Moment hierarchy for the spin-1/2 XY model on a six-coordinated trigonal net, J = (1, 1)

Spins 1/2 with Pauli matrices X, Y, Z sit on an infinite six-coordinated trigonal net. Its 3D cell has three sites (A1 to A3), and A2(−1,−1,0) is A2 shifted by (−1,−1,0) cells. Each cell's nine bonds form two symmetry classes:
class 1, J₁ = 1: A1–A2, A1–A2(−1,−1,0), A1–A3, A1–A3(−1,0,0), A2–A3, A2–A3(0,1,0) (making sheets)
class 2, J₂ = 1: A1–A2(−1,0,1), A1–A3(0,1,−1), A2–A3(1,1,1) (making chains)
H = Σ J (XᵢXⱼ + YᵢYⱼ) counts each bond once. Bound the ground-state energy per site, e.

Bounds and proved ranges are rounded outwards (lower ends down, upper ends up). Gaps and percentages come from the printed numbers.

Let t₁, t₂ be the means of ⟨XX + YY⟩ over each class. Then e = 2t₁ + t₂. Averaged over spin rotations about z, a bond has ⟨XX⟩ = ⟨YY⟩ = t/2. Squares give a first bound. Products are symmetrized, so that anticommuting strings cancel, and a string outside H is bounded by ±1.
Call A1 site 0 and A2, A3, A3(−1,0,0), A2(−1,−1,0), A2(−1,0,1), A3(0,1,−1) sites 1 to 6, with T₁ = X₀X₁+X₀X₂+X₀X₃+X₀X₄+Y₀Y₁+Y₀Y₂+Y₀Y₃+Y₀Y₄ and T₂ = X₀X₅+X₀X₆+Y₀Y₅+Y₀Y₆. For V = 8.14 + 0.95 T₁ + T₂,
  0 ≤ V² = 66.2596 + 15.466 T₁ + 16.28 T₂ + 0.9025 T₁² + 1.9 T₁T₂ + T₂².
On average T₁ = 4t₁, T₂ = 2t₂, T₁² ≤ 32 + 4t₁, T₁T₂ ≤ 16 and T₂² ≤ 12, so 65.474 t₁ + 32.56 t₂ ≥ −137.5396.
Multiplying by 0.03055 gives e ≥ −4.20184 + R, with the remainder R = −0.00024 t₁ + 0.0053 t₂ (rounded away from zero). Since t₁ ≤ 2 and t₂ ≥ −2, R ≥ −0.01108. So e ≥ −4.2130.

Any state bounds e from above. These repeat a unit along the given cell vectors, perhaps with commuting or disjoint gates on top, so that interval arithmetic can evaluate them on the infinite lattice.
optimized unit | repeated by | e ≤
21 unentangled spins | (2,1,−2) (1,2,0) (1,0,1) | −1.8456
21 spins with 63 commuting gates exp(−iθSᶻSᶻ), one a bond, in local axes | (2,1,−2) (1,2,0) (1,0,1) | −1.9590
one 12-site cluster | (1,2,0) (1,0,1) (1,0,−1) | −1.8896
one 12-site cluster joined by three 4-site gates | (1,2,0) (1,0,1) (1,0,−1) | −1.9321

The matrix ⟨P†Q⟩ over any list of operators is positive semidefinite in every state. A ground state averaged over symmetries keeps its energy, so entries can be equated under translations and 6 point operations, and many vanish or coincide by spin symmetries and time reversal. Optimizing over the remaining entries, or moments, is a semidefinite program, whose dual certificate is verified in interval arithmetic. The list is centred on A1, with 1 included, and reach is the sum of an operator's sites' distances from the centre, in bonds. For example, with A1, A2, A2(−1,0,1), A3 as sites 0 to 3, the matrix's real part includes
P \ Q | X₀ | X₁ | X₂ | iZ₀Y₂ | iZ₀Y₃
X₀ | 1 | (1/2)t₁ | (1/2)t₂ | (1/2)t₂ | (1/2)t₁
X₁ | (1/2)t₁ | 1 | ⟨X₁X₂⟩ | 0 | 0
X₂ | (1/2)t₂ | ⟨X₁X₂⟩ | 1 | −⟨Z₀Z₂⟩ | 0
iZ₀Y₂ | (1/2)t₂ | 0 | −⟨Z₀Z₂⟩ | 1 | ⟨Y₂Y₃⟩
iZ₀Y₃ | (1/2)t₁ | 0 | 0 | ⟨Y₂Y₃⟩ | 1

rung | operators added (how many) | moments | e ≥ | relative gap to −1.9590 | uncertified t₁, t₂ | seconds
1 | X, Y, Z to reach 1 (21); H's own bond strings to reach 1 (12) | 20 | −2.9758 | 52% | −0.78, −1.41 | <0.1
2 | X, Y, Z to reach 3 (369); H's own bond strings to reach 4 (84) | 1000 | −2.7272 | 39% | −0.67, −1.39 | 0.9
3 | other Pauli strings on bonds to reach 2 (56) | 1142 | −2.3412 | 20% | −0.56, −1.22 | 1
4 | other Pauli strings on bonds to reach 4 (294) | 3172 | −2.3119 | 18% | −0.55, −1.20 | 8

Starting from rung 3's −2.3412, each group of operators is either dropped or extended by one shell, and the extensions' gains were used to choose rung 4:
operators | e ≥ if dropped | next reach (how many) | moments | e ≥ if extended
X, Y, Z | −2.5225 | not run | – | –
H's own bond strings | −2.3890 | 5 (312) | 2989 | −2.3412
other Pauli strings on bonds | −2.7272 | 3 (238) | 2642 | −2.3120
Dropping other Pauli strings on bonds costs most, 0.386 or 101% of that rung's gap. Of the extensions that were run, that of other Pauli strings on bonds gains most, 0.0292 or 7.6% of that rung's gap.

Rung 4 raises the −4.2130 worked out above to −2.3119, with a separate certificate that isn't printed. So −2.3119 ≤ e ≤ −1.9590, which is 0.1134 to 0.4663 below the unentangled state's −1.8456. Diagonalizing 12 sites with periods (2,0,0) (1,2,0) (0,0,1) gives an uncertified −1.7111, which the upper bound rules out for the infinite lattice. Minimizing and maximizing a mean under rung 3 and e ≤ −1.9590 bounds it too.
symmetry-averaged mean | rung 4, uncertified | best trial state | proved range
t₁ | −0.555 | −0.494 | −0.666 to −0.303
t₂ | −1.202 | −0.971 | −1.353 to −0.627
XX on A1–A2(−1,0,0) (2 steps) | 0.117 | not run | −0.413 to 0.781
XX on A1–A2(0,0,−1) (2 steps) | 0.234 | not run | −0.248 to 0.663
XX on A1–A1(0,0,1) (3 steps) | −0.117 | not run | −0.762 to 0.691
XX on A1–A2(0,0,1) (3 steps) | −0.112 | not run | −0.682 to 0.474

At other values of J₂, rung 3 and a state with commuting gates, its repeating unit and angles chosen afresh for each row, give these bounds, beside the rung's uncertified means:
J₂ | e ≥ | e ≤ | relative gap | t₁ | t₂ | XX on A1–A2(−1,0,0)
0.25 | −1.4987 | −1.2746 | 18% | −0.64 | −0.85 | 0.11
0.5 | −1.7503 | −1.4905 | 17% | −0.60 | −1.11 | 0.12
0.75 | −2.0391 | −1.7200 | 19% | −0.57 | −1.19 | 0.13
1.25 | −2.6493 | −2.2209 | 19% | −0.55 | −1.24 | 0.13
1.5 | −2.9607 | −2.4935 | 19% | −0.54 | −1.25 | 0.13
2 | −3.5888 | −3.0550 | 17% | −0.53 | −1.26 | 0.13